A few dressed operators in place of all of T1 and T2: four lone pairs of the molecule ClHO₂ (SMILES OOCl)

The molecule ClHO₂ (SMILES OOCl, with its heavy atoms numbered from the left). We keep 8 electrons in 8 localized RHF/def2-SVP orbitals, and freeze the other 26. Filled in the mean field: 1 = s(Cl), 2 = p(O1), 3 = p(Cl), 4 = p′(Cl). Empty: 5 = outer d(Cl), 6 = outer d′(Cl), 7 = outer hybrid(Cl), 8 = outer hybrid′(Cl). Outer orbitals lie beyond the valence shells.

H = Σ h_pq E_pq + ½ Σ (pq|rs)(E_pq E_rs − δ_qr E_ps), where E_pq = a_p†a_q + b_p†b_q, and a and b annihilate up and down electrons. Our bounds are for this finite model, defined by these rounded integrals, with h_pq = h_qp, (pq|rs) = (qp|rs) = (rs|pq) and all others zero. Repulsion integrals under 10 were replaced by their mean field. All energies are in millihartree.
h11 = −3918, h22 = −2563, h33 = −3329, h44 = −3320, h55 = −2492, h66 = −2493, h77 = −2136, h88 = −2105, h12 = −3, h13 = 32, h16 = −3, h17 = −31, h23 = −20, h24 = 4, h26 = 14, h27 = 58, h36 = −29, h37 = 467, h45 = 26, h48 = 504, h56 = −1, h57 = −2, h58 = 2, h67 = −7, h78 = 3
(11|11) = 602, (11|22) = 194, (11|33) = 532, (11|44) = 535, (11|55) = 570, (11|66) = 569, (11|77) = 508, (11|88) = 520, (22|22) = 779, (22|33) = 208, (22|44) = 201, (22|55) = 205, (22|66) = 206, (22|77) = 235, (22|88) = 200, (33|33) = 538, (33|44) = 479, (33|55) = 547, (33|66) = 546, (33|77) = 491, (33|88) = 455, (44|44) = 542, (44|55) = 549, (44|66) = 549, (44|77) = 448, (44|88) = 505, (55|55) = 619, (55|66) = 581, (55|77) = 496, (55|88) = 507, (66|66) = 618, (66|77) = 495, (66|88) = 507, (77|77) = 483, (77|88) = 442, (88|88) = 500
(13|13) = 114, (14|14) = 115, (15|15) = 60, (16|16) = 60, (17|17) = 49, (18|18) = 49, (27|27) = 11, (34|34) = 30, (35|35) = 92, (36|36) = 92, (37|37) = 86, (38|38) = 12, (45|45) = 93, (46|46) = 93, (47|47) = 12, (48|48) = 90, (56|56) = 19, (57|57) = 26, (58|58) = 27, (67|67) = 26, (68|68) = 27, (78|78) = 24
(11|17) = 11, (11|37) = −130, (11|48) = −134, (22|13) = −16, (22|26) = −14, (22|27) = −58, (22|36) = 15, (22|37) = 10, (22|45) = −13, (33|16) = −40, (33|17) = 10, (33|37) = −98, (33|48) = −91, (44|16) = 43, (44|37) = −89, (44|48) = −104, (55|17) = 10, (55|37) = −108, (55|48) = −112, (66|17) = 10, (66|37) = −107, (66|48) = −112, (77|13) = −18, (77|16) = −30, (77|17) = 17, (77|36) = 13, (77|37) = −100, (77|45) = −14, (77|48) = −92, (88|16) = 33, (88|37) = −93, (88|48) = −108
(13|17) = −50, (13|36) = −88, (13|45) = 89, (13|58) = −31, (13|67) = 30, (14|18) = −50, (14|35) = 89, (14|46) = 89, (14|57) = −31, (14|68) = −32, (15|34) = 42, (15|38) = −12, (15|47) = −12, (15|78) = 32, (16|37) = 11, (16|48) = −13, (17|36) = 34, (17|37) = −10, (17|45) = −35, (17|58) = 29, (17|67) = −28, (18|35) = −35, (18|46) = −35, (18|57) = 29, (18|68) = 29, (34|78) = 23, (35|46) = 52, (35|57) = −29, (35|68) = −17, (36|45) = −51, (36|58) = 16, (36|67) = −28, (37|48) = 64, (38|47) = 12, (45|58) = −30, (45|67) = 15, (46|57) = −16, (46|68) = −31, (57|68) = 11, (58|67) = −11

Can we bound the energy E of the lowest singlet to within 1 with a few well-chosen sums of cubic operators? The variational 2-RDM (two-electron reduced density matrix) lower bound, or bootstrap, is a semidefinite program. Its unknowns are the one- and two-body moments (expectation values), and it minimizes ⟨H⟩ under conditions that the true state meets. The moments that it finds, the minimizer, need not be those of any state. They can be taken real, and averaged over spin rotations. We start with the sum rules ⟨N⟩ = 8, ⟨E_pq N⟩ = 8⟨E_pq⟩ and ⟨S²⟩ = 0, and with ⟨O†O⟩ ≥ 0 for every O that removes two electrons (the P condition), adds two (Q) or moves one (G). The three-index conditions T1 and T2 are large, so we impose them only on a few chosen operators, such as eigenvectors of their matrices at the current minimizer. Each can give a separate inequality, or a row of a small matrix, which covers their combinations too. At each step we try further conditions, shortlist them by their results, and from that list keep the cheapest that meets the target, or else the cheapest that gains at least half as much as the best.

For orbital 1, say, α1 = a1†a1, β1 = b1†b1, α1′ = 1 − α1, n1 = E11, m1 = 2 − n1, and z1 and d1 project on zero and double occupation. A configuration lists the number of electrons in each orbital. The upper bound comes from a trial state, here the lowest singlet eigenvector, at −15766.68. Its main configurations, with their weights rounded down, are 22220000 98.3%, 22111100 0.45%, 22110011 0.18%, 22200200 0.14%, 22202000 0.14%, 22020200 0.13%. Numbers are computed in floating point unless they are called proved. Proved bounds are rounded outwards. Unproved energies and gains can be off by 1 in their last digit, as we round them so that they add up. Working uses the printed numbers, an expectation value given without working uses the unrounded moments, and a 0 may be a small number rounded.

Step 1. P, Q and G give −15773.46, which leaves a gap of 6.78. We show a few of the moments, rounded, in units of 10⁻⁴. We mostly pick ones that differ a lot from the trial state's, or that a test below depends on.
moment | meaning | trial state | minimizer
m1 | holes in s(Cl) | 36 | 67
m1m3 | holes in s(Cl) times holes in p(Cl) | 9 | 75
m1m4 | holes in s(Cl) times holes in p′(Cl) | 9 | 74
m1n7 | holes in s(Cl) times electrons in outer hybrid(Cl) | 16 | 83
m1n8 | holes in s(Cl) times electrons in outer hybrid′(Cl) | 15 | 85
E53E64 | electrons from p(Cl) to outer d(Cl) and from p′(Cl) to outer d′(Cl) | −1170 | −1426
E83E74 | electrons from p(Cl) to outer hybrid′(Cl) and from p′(Cl) to outer hybrid(Cl) | 251 | 100
Against the trial state, the minimizer changes the terms of H that move no electrons by +7.4. Among the others, it saves most on moving two electrons from p(Cl) and p′(Cl) to outer d(Cl) and outer d′(Cl) (−4.8), then two electrons from p(Cl) and p′(Cl) to outer hybrid(Cl) and outer hybrid′(Cl) (−1.6).
With K = n5 + n6 + n7 + n8 electrons excited, ⟨K(K − 1)⟩/⟨K⟩ would be 1 for double excitations alone. It is 1.02 in the trial state and 1.93 in the minimizer, whose excitations come in larger bunches.

Erdahl's T1 condition is ⟨O†O + OO†⟩ ≥ 0 for any sum O of products of three annihilators. The three-body terms cancel. T2 is like T1, but for products of a creator followed by two annihilators.
We count one eigenvector for each spin multiplet, and mark the quartets with a star. T1's lowest eigenvalues are −20, −16, −16, −15, −15, −14, −14, −12*, −11. T2's lowest eigenvalues are −33, −30, −29, −29, −28, −27, −27, −26, −26. The lowest eigenvector of T2 begins 0.31 a3†b8a1 − 0.28 a4†b7a1 + 0.25 b3†b8b1 − 0.22 b1†b4b3 − 0.22 a8†b8a5. These terms carry 33% of its weight, and on their own give ⟨O†O + OO†⟩ = 2, so the small terms are what makes it negative.

To find the numbered tests, we scan thousands of simple three-index inequalities at the minimizer, and pick a few that it breaks, favouring short ones with a large estimated gain.

(1) This tests the amplitude for moving a pair from s(Cl) to p′(Cl) with the T2 operators u = a4†a1a7, v = b1†b4a7 and w = b4†a1b7, writing (u,v) for ⟨u†v + vu†⟩.
(u,u) = ⟨α1α4′α7 + α1′α4α7′⟩ = ⟨α1′ − α1′α4′ − α1′α7 + α4′α7⟩ = 34 − 18 − 23 + 8 = 1
(v,v) = ⟨β1′β4α7 + β1β4′α7′⟩ = ⟨β4′ − β1′β4′ + β1′α7 − β4′α7⟩ = 82 − 18 + 19 − 15 = 68
(w,w) = ⟨α1β4′β7 + α1′β4β7′⟩ = ⟨α1′ − α1′β4′ − α1′β7 + β4′β7⟩ = 34 − 19 − 19 + 8 = 4
(u,v) = ⟨a4†b4†b1a1⟩ = 25
(u,w) = ⟨a4†b7†b4a7⟩ = −7
(v,w) = 0
For O = 3u − v + w, (O,O) = 9(1) + 68 + 4 − 6(25) + 6(−7) − 2(0) = −111, which is impossible. The trial state gives 107. Mixing in 111/218 ≈ 51% of the trial state would repair it, so alone it can close at most that much of the gap.

T2′ extends T2 by letting each of its two squares add its own single annihilators, on any of the same orbitals, to O. Three sets in braces give the orbitals for each of O's three factors. Eigenvectors halfway to the trial state are taken at the mean of its moments and the minimizer's. Hastings's perturbative operators are [T, a_p] for empty p and [T†, a_p] for filled p, where T = ½ Σ (pi|qj) E_pi E_qj/(ε_i + ε_j − ε_p − ε_q), over filled i, j and empty p, q, has the double excitations of first-order perturbation theory, and ε is the diagonal of the Fock matrix.
A condition's cost is its number of Lagrange multipliers: one for an equation or inequality, and r(r + 1)/2 for each spin block with r rows, which makes 6304 for P, Q and G. Its gain is the rise in the bound when we add it and solve again.
To search for good orbitals for a type of condition, we estimate the gains of many choices, solve with up to three of the most promising, and list the best. Other candidates may just take the orbitals of a numbered test. In all we solve with 13 conditions, and list 12.
condition | cost | gain
(1) alone | 1 | 0.11
7 lowest T1 eigenvectors as separate inequalities | 7 | 1.84
7 lowest T2 eigenvectors as separate inequalities | 7 | 1.66
7 lowest T1 eigenvectors halfway to the trial state as one matrix | 22 | 2.59
7 lowest T1 eigenvectors as one matrix | 28 | 1.87
7 lowest T2 eigenvectors as one matrix | 28 | 1.74
7 lowest T2 eigenvectors halfway to the trial state as one matrix | 28 | 2.44
T1 on {1}{3,8}{4,7} | 46 | 0.31
14 lowest T1 eigenvectors as one matrix | 92 | 2.08
14 lowest T2 eigenvectors as one matrix | 92 | 1.87
T2′ on the commutators [H, a_p] | 300 | 1.00
T2′ on the perturbative operators | 300 | 2.99
We keep the 7 lowest T1 eigenvectors as separate inequalities, and the gap falls to 4.94.

Step 2. The unit is now 10⁻⁵.
moment | meaning | trial state | minimizer
m3n7 | holes in p(Cl) times electrons in outer hybrid(Cl) | 682 | 1011
m4n8 | holes in p′(Cl) times electrons in outer hybrid′(Cl) | 708 | 1048
n5n7 | electrons in outer d(Cl) times electrons in outer hybrid(Cl) | 47 | 315
n6n8 | electrons in outer d′(Cl) times electrons in outer hybrid′(Cl) | 46 | 263
E53E64 | electrons from p(Cl) to outer d(Cl) and from p′(Cl) to outer d′(Cl) | −11703 | −12648
⟨K(K − 1)⟩/⟨K⟩ is 1.44, against 1.02 in the trial state.

T1's lowest eigenvalues are −88, −74, −72, −70, −68, −65, −62, −59, −54. T2's lowest eigenvalues are −153, −149, −148, −142, −138, −137, −134, −132, −130. The lowest eigenvector of T2 begins 0.52 b7†b5b4 − 0.37 a5†a7b4 + 0.30 a7†a5b4 − 0.27 b5†b7b4 + 0.22 a7†b5a4. These terms carry 62% of its weight, and on their own give ⟨O†O + OO†⟩ = 23.

(2) This tests the amplitude for moving two electrons from p(Cl) and outer hybrid(Cl) to p′(Cl) and outer hybrid′(Cl) with the T1 operators u = a1a3a7 and v = a1a4a8.
(u,u) = ⟨α1α3α7 + α1′α3′α7′⟩ = ⟨α7 + α1′α3′ − α1′α7 − α3′α7⟩ = 322 + 64 − 101 − 290 = −5, which is already impossible
(v,v) = ⟨α1α4α8 + α1′α4′α8′⟩ = ⟨α8 + α1′α4′ − α1′α8 − α4′α8⟩ = 328 + 68 − 89 − 299 = 8
(u,v) = ⟨a4†a8†a7a3⟩ = −28
For O = u + v, (O,O) = −5 + 8 + 2(−28) = −53, which is impossible. The trial state gives 3.8.

We solve with 11 conditions, and list 10.
condition | cost | gain
lowest T1 eigenvector | 1 | 0.13
(2) with any coefficients | 3 | 0.16
7 lowest T1 eigenvectors as separate inequalities | 7 | 0.52
7 lowest T2 eigenvectors as separate inequalities | 7 | 0.83
7 lowest T1 eigenvectors as one matrix | 28 | 0.59
7 lowest T2 eigenvectors as one matrix | 28 | 0.86
7 lowest T2 eigenvectors halfway to the trial state as one matrix | 28 | 1.41
T1 on {1}{3,8}{4,7} | 46 | 0.16
7 lowest T1 eigenvectors in one matrix with those kept | 105 | 0.73
14 lowest T2 eigenvectors as one matrix | 105 | 1.40
We keep the 7 lowest T2 eigenvectors as separate inequalities, and the gap falls to 4.11.

Step 3.
moment | meaning | trial state | minimizer
d7 | outer hybrid(Cl) doubly occupied | 133 | 188
z1 | s(Cl) empty | 91 | 165
m1m3 | holes in s(Cl) times holes in p(Cl) | 93 | 326
n6n7 | electrons in outer d′(Cl) times electrons in outer hybrid(Cl) | 44 | 257
E64² | a pair from p′(Cl) to outer d′(Cl) | −7548 | −8646
⟨K(K − 1)⟩/⟨K⟩ is 1.43, against 1.02 in the trial state.

T1's lowest eigenvalues are −84, −82, −81, −77, −74, −72, −70, −68, −63*. T2's lowest eigenvalues are −158, −151, −145, −144, −141, −139, −136, −135, −135. The lowest eigenvector of T2 begins 0.37 b7†b6b4 − 0.31 a6†a7b4 + 0.27 a7†a6b4 + 0.25 a6†a8b3 − 0.20 b8†b6b3. These terms carry 41% of its weight, and on their own give ⟨O†O + OO†⟩ = 48.

(3) This tests the amplitude for moving two electrons from p′(Cl) and outer hybrid(Cl) to p(Cl) and outer hybrid′(Cl) with the T2 operators u = b1†a1a8, v = b7†a7a8 and w = b3†a4a7.
(u,u) = ⟨α1β1′α8 + α1′β1α8′⟩ = ⟨α1′ − α1′β1′ − α1′α8 + β1′α8⟩ = 198 − 165 − 86 + 52 = −1, which is already impossible
(v,v) = ⟨α7β7′α8 + α7′β7α8′⟩ = ⟨β7 − α7β7 + α7α8 − β7α8⟩ = 292 − 188 + 43 − 92 = 55
(w,w) = ⟨β3′α4α7 + β3α4′α7′⟩ = ⟨α4′ − β3′α4′ + β3′α7 − α4′α7⟩ = 821 − 203 + 186 − 70 = 734
(u,v) = ⟨−a1†b7†b1a7⟩ = −27
(u,w) = 0
(v,w) = ⟨a8†b3†b7a4⟩ = 147
For O = 8u + 5v − w, (O,O) = 64(−1) + 25(55) + 734 + 80(−27) − 16(0) − 10(147) = −1585, which is impossible. The trial state gives 2967.

We solve with 11 conditions, and list 10.
condition | cost | gain
(3) with any coefficients | 6 | 0.12
7 lowest T1 eigenvectors as separate inequalities | 7 | 0.43
7 lowest T2 eigenvectors as separate inequalities | 7 | 0.73
7 lowest T1 eigenvectors as one matrix | 28 | 0.51
7 lowest T2 eigenvectors as one matrix | 28 | 0.81
7 lowest T2 eigenvectors halfway to the trial state as one matrix | 28 | 1.12
14 lowest T1 eigenvectors as one matrix | 92 | 0.73
T2 on {1}†{4,5}{1,3,7} | 99 | 0.08
7 lowest T1 eigenvectors in one matrix with those kept | 105 | 0.70
7 lowest T2 eigenvectors in one matrix with those kept | 105 | 0.97
We keep the 7 lowest T2 eigenvectors as separate inequalities, and the gap falls to 3.38.

Step 4.
moment | meaning | trial state | minimizer
d8 | outer hybrid′(Cl) doubly occupied | 136 | 167
z1 | s(Cl) empty | 91 | 160
m1m3 | holes in s(Cl) times holes in p(Cl) | 93 | 344
n5n8 | electrons in outer d(Cl) times electrons in outer hybrid′(Cl) | 46 | 208
E53² | a pair from p(Cl) to outer d(Cl) | −7383 | −8445
Against the trial state, the minimizer changes the terms of H that move no electrons by +2.4. Among the others, it saves most on moving a pair from p(Cl) to outer d(Cl) (−1.0), then a pair from p′(Cl) to outer d′(Cl) (−0.9), then a pair from s(Cl) to outer hybrid′(Cl) (−0.8).
⟨K(K − 1)⟩/⟨K⟩ is 1.38, against 1.02 in the trial state.

T1's lowest eigenvalues are −80, −77, −76, −71, −63, −62, −57, −56, −52. T2's lowest eigenvalues are −150, −148, −137, −136, −134, −131, −128, −119, −114.

(4) This tests the spins and occupations of s(Cl), outer hybrid(Cl) and outer hybrid′(Cl) with the T2 operators u = b1†a1a7, v = b8†a7a8 and w = b4†a4a7.
(u,u) = ⟨α1β1′α7 + α1′β1α7′⟩ = ⟨α1′ − α1′β1′ − α1′α7 + β1′α7⟩ = 188 − 160 − 86 + 56 = −2, which is already impossible
(v,v) = ⟨α7α8β8′ + α7′α8′β8⟩ = ⟨β8 + α7α8 − α7β8 − α8β8⟩ = 292 + 63 − 96 − 167 = 92
(w,w) = ⟨α4β4′α7 + α4′β4α7′⟩ = ⟨α4′ − α4′β4′ − α4′α7 + β4′α7⟩ = 826 − 503 − 69 + 114 = 368
(u,v) = ⟨a1†b8†b1a8⟩ = 32
(u,w) = ⟨−a1†b4†b1a4⟩ = −25
(v,w) = ⟨a4†b8†b4a8⟩ = 74
For O = 9u − 4v + w, (O,O) = 81(−2) + 16(92) + 368 − 72(32) + 18(−25) − 8(74) = −1668, which is impossible. The trial state gives 3075. So alone it can close at most 1668/4743 ≈ 35% of the gap.

We solve with 11 conditions, and list 10.
condition | cost | gain
lowest T1 eigenvector | 1 | 0.14
lowest T2 eigenvector | 1 | 0.29
(4) alone | 1 | 0.09
7 lowest T1 eigenvectors as separate inequalities | 7 | 0.36
7 lowest T2 eigenvectors as separate inequalities | 7 | 0.62
7 lowest T1 eigenvectors as one matrix | 28 | 0.40
7 lowest T2 eigenvectors as one matrix | 28 | 0.70
T1 on {1}{5,8}{6,7} | 46 | 0.02
7 lowest T1 eigenvectors in one matrix with those kept | 105 | 0.51
7 lowest T2 eigenvectors in one matrix with those kept | 231 | 1.15
We keep the 7 lowest T2 eigenvectors as separate inequalities, and the gap falls to 2.76.

Step 5. The unit is now 10⁻⁴.
moment | meaning | trial state | minimizer
d6 | outer d′(Cl) doubly occupied | 31 | 44
d7 | outer hybrid(Cl) doubly occupied | 13 | 17
z1 | s(Cl) empty | 9 | 14
m1m4 | holes in s(Cl) times holes in p′(Cl) | 9 | 30
E63² | a pair from p(Cl) to outer d′(Cl) | −739 | −872
⟨K(K − 1)⟩/⟨K⟩ is 1.32, against 1.02 in the trial state.

T1's lowest eigenvalues are −7.8, −5.9, −5.7, −5.4, −5.2, −5.0, −4.7, −4.6, −4.3*. T2's lowest eigenvalues are −13, −13, −12, −12, −11, −10, −10, −9.8, −9.7. The lowest eigenvector of T2 begins 0.30 a1†b4a4 + 0.29 b4†b8b1 − 0.27 a1†b3a3 + 0.27 a1†a6b1 − 0.23 b3†b7b1. These terms carry 37% of its weight, and on their own give ⟨O†O + OO†⟩ = 6.

(5) This tests the spins and occupations of s(Cl), p(Cl) and outer hybrid(Cl) with the T2 operators u = b1†a1a3, v = b7†a3a7 and w = b8†a3a8.
(u,u) = ⟨α1β1′α3 + α1′β1α3′⟩ = ⟨β1′ − α1′β1′ + α1′α3′ − β1′α3′⟩ = 17 − 14 + 5 − 7 = 1
(v,v) = ⟨α3α7β7′ + α3′α7′β7⟩ = ⟨α7 − α3′α7 + α3′β7 − α7β7⟩ = 28 − 24 + 16 − 17 = 3
(w,w) = ⟨α3α8β8′ + α3′α8′β8⟩ = ⟨α8 − α3′α8 + α3′β8 − α8β8⟩ = 29 − 7 + 10 − 18 = 14
(u,v) = ⟨a1†b7†b1a7⟩ = 3
(u,w) = ⟨a1†b8†b1a8⟩ = 3
(v,w) = ⟨−a7†b8†b7a8⟩ = −3
For O = 5u − 4v − 2w, (O,O) = 25(1) + 16(3) + 4(14) − 40(3) − 20(3) + 16(−3) = −99, which is impossible. The trial state gives 72. So alone it can close at most 99/171 ≈ 58% of the gap.

We solve with 11 conditions, and list 10.
condition | cost | gain
lowest T2 eigenvector | 1 | 0.24
(5) alone | 1 | 0.05
7 lowest T1 eigenvectors as separate inequalities | 7 | 0.24
7 lowest T2 eigenvectors as separate inequalities | 7 | 0.37
7 lowest T1 eigenvectors halfway to the trial state as one matrix | 22 | 0.42
7 lowest T1 eigenvectors as one matrix | 28 | 0.28
7 lowest T2 eigenvectors as one matrix | 28 | 0.44
T2 on {1}†{1,5}{1,6} | 34 | 0.03
7 lowest T1 eigenvectors in one matrix with those kept | 105 | 0.39
7 lowest T2 eigenvectors in one matrix with those kept | 406 | 0.88
We keep the 7 lowest T2 eigenvectors as one matrix, and the gap falls to 2.32.

Step 6. The unit is now 10⁻⁵.
moment | meaning | trial state | minimizer
d7 | outer hybrid(Cl) doubly occupied | 133 | 157
m3m4 | holes in p(Cl) times holes in p′(Cl) | 666 | 845
n7n8 | electrons in outer hybrid(Cl) times electrons in outer hybrid′(Cl) | 192 | 325
E63² | a pair from p(Cl) to outer d′(Cl) | −7387 | −8153
E84E37 | electrons from p′(Cl) to outer hybrid′(Cl) and from outer hybrid(Cl) to p(Cl) | 570 | 615
⟨K(K − 1)⟩/⟨K⟩ is 1.27, against 1.02 in the trial state.

T1's lowest eigenvalues are −60, −55, −44, −43, −42, −40, −37*, −37, −33. T2's lowest eigenvalues are −99, −90, −89, −87, −83, −80, −77, −75, −70. The lowest eigenvector of T2 begins 0.26 a4†b6a3 + 0.21 a4†a5b4 − 0.19 a4†a6b3 − 0.18 a4†b5a4 − 0.18 a4†b4a3. These terms carry 21% of its weight, and on their own give ⟨O†O + OO†⟩ = 3246.

(6) This tests the amplitude for moving two electrons from p′(Cl) and outer hybrid(Cl) to p(Cl) and outer hybrid′(Cl) with the T2 operators u = b7†b4a7, v = b7†a3b8 and w = b7†a1b5.
(u,u) = ⟨β4α7β7′ + β4′α7′β7⟩ = ⟨α7 − β4′α7 + β4′β7 − α7β7⟩ = 272 − 107 + 72 − 157 = 80
(v,v) = ⟨α3β7′β8 + α3′β7β8′⟩ = ⟨β8 + α3′β7 − α3′β8 − β7β8⟩ = 282 + 150 − 94 − 75 = 263
(w,w) = ⟨α1β5β7′ + α1′β5′β7⟩ = ⟨β5 − α1′β5 + α1′β7 − β5β7⟩ = 615 − 77 + 42 − 28 = 552
(u,v) = ⟨−a3†b8†b4a7⟩ = −150
(u,w) = ⟨−a7†b4†b5a1⟩ = 105
(v,w) = ⟨a3†b8†b5a1⟩ = 7
For O = 5u + 3v − w, (O,O) = 25(80) + 9(263) + 552 + 30(−150) − 10(105) − 6(7) = −673, which is impossible. The trial state gives 988. So alone it can close at most 673/1661 ≈ 41% of the gap.

We solve with 11 conditions, and list 10.
condition | cost | gain
lowest T1 eigenvector | 1 | 0.06
(6) alone | 1 | 0.01
7 lowest T1 eigenvectors as separate inequalities | 7 | 0.17
7 lowest T2 eigenvectors as separate inequalities | 7 | 0.11
7 lowest T1 eigenvectors as one matrix | 22 | 0.20
7 lowest T2 eigenvectors as one matrix | 28 | 0.16
7 lowest T2 eigenvectors halfway to the trial state as one matrix | 28 | 0.22
T2 on {7}†{3,4}{7,8} | 46 | 0.01
7 lowest T1 eigenvectors in one matrix with those kept | 92 | 0.27
7 lowest T2 eigenvectors in one matrix with those kept | 630 | 0.69
We keep the 7 lowest T2 eigenvectors in one matrix with those kept, and the gap falls to 1.63.

We stop here, at our limit of six steps.

These six additions cost 686, and fall short of the target. Leaving out each addition in turn would lose 0.01, 0.00, 0.00, 0.00, 0.00 and 0.69. For comparison, P, Q and G would leave 2.04 with all of T1 at a cost of 15792, or 0.06 with all of T2′ at a cost of 164856.

For the conditions that we kept, the Lagrange multipliers write H as a constant plus terms with nonnegative expectation values (a sum-of-squares certificate, too long to print). Rounding them and the trial state, checking in exact arithmetic and rounding the result outwards proves −15768.32 ≤ E ≤ −15766.68.
Evaluating the certificate in the trial state shows where the remaining gap is, rounded so as to add up: 0.05 in P, 0.06 in Q, 0.33 in G, 0.04 in step 1's addition and 1.15 in step 6's addition. The other conditions have under 0.01 each.